Ternary alloy on the centred rectangular lattice: how to share the energy among clusters

The infinite centred rectangular lattice consists of the integer points (x, y) with x + y even, with metric R² = x² + 2y². Each site holds an atom X, Y or Z. An X or Y has the energy −μ, and a pair of them has V, labelled by its symmetry class and species. Z has no energy.

class | R² | example | pairs per site
1 | 3 | (0,0) to (1,1) | 2
3 | 8 | (0,0) to (0,2) | 1

Bound the ground-state energy per site, E₀, for (V₁_XX, V₁_YY, V₁_XY, V₃_XX, V₃_YY, V₃_XY, μ_X, μ_Y) = (4, 1, 1, 2, 1, 1, 5, 5), (3, 3, 1, 2, 1, 3, 5, 10) and (3, −1, −1, −1, 1, 1, 2, 1).

With θ and P the fractions of sites and of ordered pairs that hold those species, the energy per site is E = 2V₁_XX P₁_XX + 2V₁_YY P₁_YY + 4V₁_XY P₁_XY + V₃_XX P₃_XX + V₃_YY P₃_YY + 2V₃_XY P₃_XY − μ_X θ_X − μ_Y θ_Y. If a cluster's energy ε averages to E over its symmetry images, then E₀ ≥ min ε. Equal shares divide each coefficient by the number of such terms in the cluster. Optimized shares, from a linear program, move weight between terms that are congruent under the lattice's symmetries. Consistent marginals also allow differences of congruent products that are not in H, which average to zero too. Every bound is checked exactly on all states. The clusters need not be nested, and a site's letter also stands for its value.

sites | cluster | terms in θ_X, θ_Y, P₁_XX, P₁_YY, P₁_XY, P₃_XX, P₃_YY, P₃_XY | states up to symmetry
4 | a (1,−1), b (0,0), c (2,0), d (1,1) | 4, 4, 4, 4, 8, 1, 1, 2 | 36
5 | a (0,0), b (2,0), c (1,1), d (0,2), e (2,2) | 5, 5, 4, 4, 8, 2, 2, 4 | 81
6 | a (−1,−1), b (5,−1), c (0,0), d (4,0), e (−1,1), f (5,1) | 6, 6, 4, 4, 8, 2, 2, 4 | 216
7 | a (1,−1), b (0,0), c (2,0), d (1,1), e (0,2), f (2,2), g (1,3) | 7, 7, 8, 8, 16, 4, 4, 8 | 648

The 4-site cluster can be checked by hand. The table below lists its states up to symmetry, with their sums of the terms in θ_X, θ_Y, P₁_XX, P₁_YY, P₁_XY, P₃_XX, P₃_YY, P₃_XY, and their energies.
For (4, 1, 1, 2, 1, 1, 5, 5), equal shares for (θ_X, θ_Y, P₁_XX, P₁_YY, P₁_XY, P₃_XX, P₃_YY, P₃_XY) are (−5/4, −5/4, 2, 1/2, 1/2, 2, 1, 1), which gives ε₁ ≥ −11/4. Adding −(5/12)(aˣ + dˣ) + (5/12)(bˣ + cˣ) − (5/12)(aʸ + dʸ) + (5/12)(bʸ + cʸ) (aˣ is 1 if a holds X, and otherwise 0), which averages to 0, gives ε₁′ ≥ −7/3.
For (3, 3, 1, 2, 1, 3, 5, 10), equal shares are (−5/4, −5/2, 3/2, 3/2, 1/2, 2, 1, 3), which gives ε₂ ≥ −21/4. Adding −(3/8)(aʸ + dʸ) + (3/8)(bʸ + cʸ) + (1/8)(aʸbˣ + aʸcˣ + bˣdʸ + cˣdʸ) − (1/8)(aˣbʸ + aˣcʸ + bʸdˣ + cʸdˣ), which averages to 0, gives ε₂′ ≥ −19/4.
For (3, −1, −1, −1, 1, 1, 2, 1), equal shares are (−1/2, −1/4, 3/2, −1/2, −1/2, −1, 1, 1), which gives ε₃ ≥ −9/2. Adding −(1/2)(aʸ + dʸ) + (1/2)(bʸ + cʸ), which averages to 0, gives ε₃′ ≥ −7/2.

abcd | sums of its terms | 4ε₁ | 6ε₁′ | 4ε₂ | 8ε₂′ | 4ε₃ | 4ε₃′
ZZZZ | 0, 0, 0, 0, 0, 0, 0, 0 | 0 | 0 | 0 | 0 | 0 | 0
ZZZX | 1, 0, 0, 0, 0, 0, 0, 0 | −5 | −10 | −5 | −10 | −2 | −2
ZZZY | 0, 1, 0, 0, 0, 0, 0, 0 | −5 | −10 | −10 | −23 | −1 | −3
ZZXZ | 1, 0, 0, 0, 0, 0, 0, 0 | −5 | −5 | −5 | −10 | −2 | −2
ZZXX | 2, 0, 1, 0, 0, 0, 0, 0 | −2 | −3 | −4 | −8 | 2 | 2
ZZXY | 1, 1, 0, 0, 1, 0, 0, 0 | −8 | −12 | −13 | −28 | −5 | −7
ZZYZ | 0, 1, 0, 0, 0, 0, 0, 0 | −5 | −5 | −10 | −17 | −1 | 1
ZZYX | 1, 1, 0, 0, 1, 0, 0, 0 | −8 | −12 | −13 | −24 | −5 | −3
ZZYY | 0, 2, 0, 1, 0, 0, 0, 0 | −8 | −12 | −14 | −28 | −4 | −4
ZXXZ | 2, 0, 0, 0, 0, 0, 0, 0 | −10 | −10 | −10 | −20 | −4 | −4
ZXXX | 3, 0, 2, 0, 0, 0, 0, 0 | 1 | 4 | −3 | −6 | 6 | 6
ZXXY | 2, 1, 0, 0, 2, 0, 0, 0 | −11 | −14 | −16 | −33 | −9 | −11
ZXYZ | 1, 1, 0, 0, 0, 0, 0, 0 | −10 | −10 | −15 | −27 | −3 | −1
ZXYX | 2, 1, 1, 0, 1, 0, 0, 0 | −5 | −5 | −12 | −22 | −1 | 1
ZXYY | 1, 2, 0, 1, 1, 0, 0, 0 | −11 | −14 | −17 | −33 | −8 | −8
ZYYZ | 0, 2, 0, 0, 0, 0, 0, 0 | −10 | −10 | −20 | −34 | −2 | 2
ZYYX | 1, 2, 0, 0, 2, 0, 0, 0 | −11 | −14 | −21 | −38 | −8 | −4
ZYYY | 0, 3, 0, 2, 0, 0, 0, 0 | −11 | −14 | −18 | −33 | −7 | −5
XZZX | 2, 0, 0, 0, 0, 1, 0, 0 | −2 | −8 | −2 | −4 | −8 | −8
XZZY | 1, 1, 0, 0, 0, 0, 0, 1 | −6 | −14 | −3 | −9 | 1 | −1
XZXX | 3, 0, 2, 0, 0, 1, 0, 0 | 9 | 11 | 5 | 10 | 2 | 2
XZXY | 2, 1, 1, 0, 1, 0, 0, 1 | −1 | −4 | 0 | −2 | 3 | 1
XZYX | 2, 1, 0, 0, 2, 1, 0, 0 | −3 | −7 | −8 | −15 | −13 | −11
XZYY | 1, 2, 0, 1, 1, 0, 0, 1 | −7 | −13 | −5 | −11 | −4 | −4
XXXX | 4, 0, 4, 0, 0, 1, 0, 0 | 20 | 30 | 12 | 24 | 12 | 12
XXXY | 3, 1, 2, 0, 2, 0, 0, 1 | 4 | 6 | 3 | 5 | 5 | 3
XXYX | 3, 1, 2, 0, 2, 1, 0, 0 | 8 | 12 | −1 | −1 | −3 | −1
XXYY | 2, 2, 1, 1, 2, 0, 0, 1 | −2 | −3 | −2 | −4 | −2 | −2
XYYX | 2, 2, 0, 0, 4, 1, 0, 0 | −4 | −6 | −14 | −26 | −18 | −14
XYYY | 1, 3, 0, 2, 2, 0, 0, 1 | −8 | −12 | −7 | −13 | −9 | −7
YZZY | 0, 2, 0, 0, 0, 0, 1, 0 | −6 | −14 | −16 | −38 | 2 | −2
YZXY | 1, 2, 0, 0, 2, 0, 1, 0 | −7 | −13 | −17 | −38 | −4 | −8
YZYY | 0, 3, 0, 2, 0, 0, 1, 0 | −7 | −13 | −14 | −31 | −3 | −5
YXXY | 2, 2, 0, 0, 4, 0, 1, 0 | −8 | −12 | −18 | −38 | −10 | −14
YXYY | 1, 3, 0, 2, 2, 0, 1, 0 | −8 | −12 | −15 | −31 | −9 | −11
YYYY | 0, 4, 0, 4, 0, 0, 1, 0 | −8 | −12 | −12 | −24 | −8 | −8

For (4, 1, 1, 2, 1, 1, 5, 5), take species Z where y ≡ 0 mod 3; otherwise species Y (3-site cell). Its moments (θ_X, θ_Y, P₁_XX, P₁_YY, P₁_XY, P₃_XX, P₃_YY, P₃_XY) are (0, 2/3, 0, 1/3, 0, 0, 1/3, 0), so E₀ ≤ −7/3. The table gives a lowest state of each cluster under equal shares, and its lower bounds. Gaps, in brackets, are relative to the ordering energy (a uniformly random configuration’s energy minus this one’s), −11/9 + 7/3 = 10/9. Consistent marginals gain nothing over optimized shares on these clusters. An entry “same” repeats the bound to its left.

sites | lowest state | equal | optimized
4 | ZXXY | −11/4 (38%) | −7/3
5 | XXZYY | −3 (60%) | −7/3
6 | ZZXXYY | −7/3 | same
7 | XYYZXXY | −39/14 (41%) | −7/3

So E₀ = −7/3. On 4 sites equal shares pick ZXXY, which, averaged over the cluster's symmetries, gives ⟨bˣ⟩ = 1 but ⟨aˣ⟩ = 0, although these are congruent.

For (3, 3, 1, 2, 1, 3, 5, 10), take species X at (0,0); species Z at (0,2); otherwise species Y, with periods (2,2), (2,−2) (4-site cell). Its moments are (1/4, 1/2, 0, 0, 1/4, 0, 1/2, 0), so E₀ ≤ −19/4. Gaps, in brackets, are relative to the ordering energy, −20/9 + 19/4 = 91/36. Consistent marginals gain nothing over optimized shares on these clusters.

sites | lowest state | equal | optimized
4 | ZYYX | −21/4 (20%) | −19/4
5 | YYZYY | −7 (89%) | −19/4
6 | YYZZYY | −17/3 (36%) | −19/4
7 | XYYZYYX | −79/14 (35%) | −19/4

So E₀ = −19/4. On 4 sites equal shares pick ZYYX, which gives ⟨bʸ⟩ = 1 but ⟨aʸ⟩ = 0.

For (3, −1, −1, −1, 1, 1, 2, 1), take species Y where x ≡ 0 mod 2; otherwise species X (2-site cell). Its moments are (1/2, 1/2, 0, 0, 1/2, 1/2, 1/2, 0), so E₀ ≤ −7/2. Gaps, in brackets, are relative to the ordering energy, −7/9 + 7/2 = 49/18. Consistent marginals gain nothing over optimized shares on these clusters.

sites | lowest state | equal | optimized
4 | XYYX | −9/2 (37%) | −7/2
5 | XXYXX | −24/5 (48%) | −7/2
6 | XXYYXX | −14/3 (43%) | −7/2
7 | YXXYXXY | −25/7 (2.6%) | −7/2

So E₀ = −7/2.

The linear programs for the two largest clusters took 0.07 s on 6 sites and 0.2 s on 7 sites.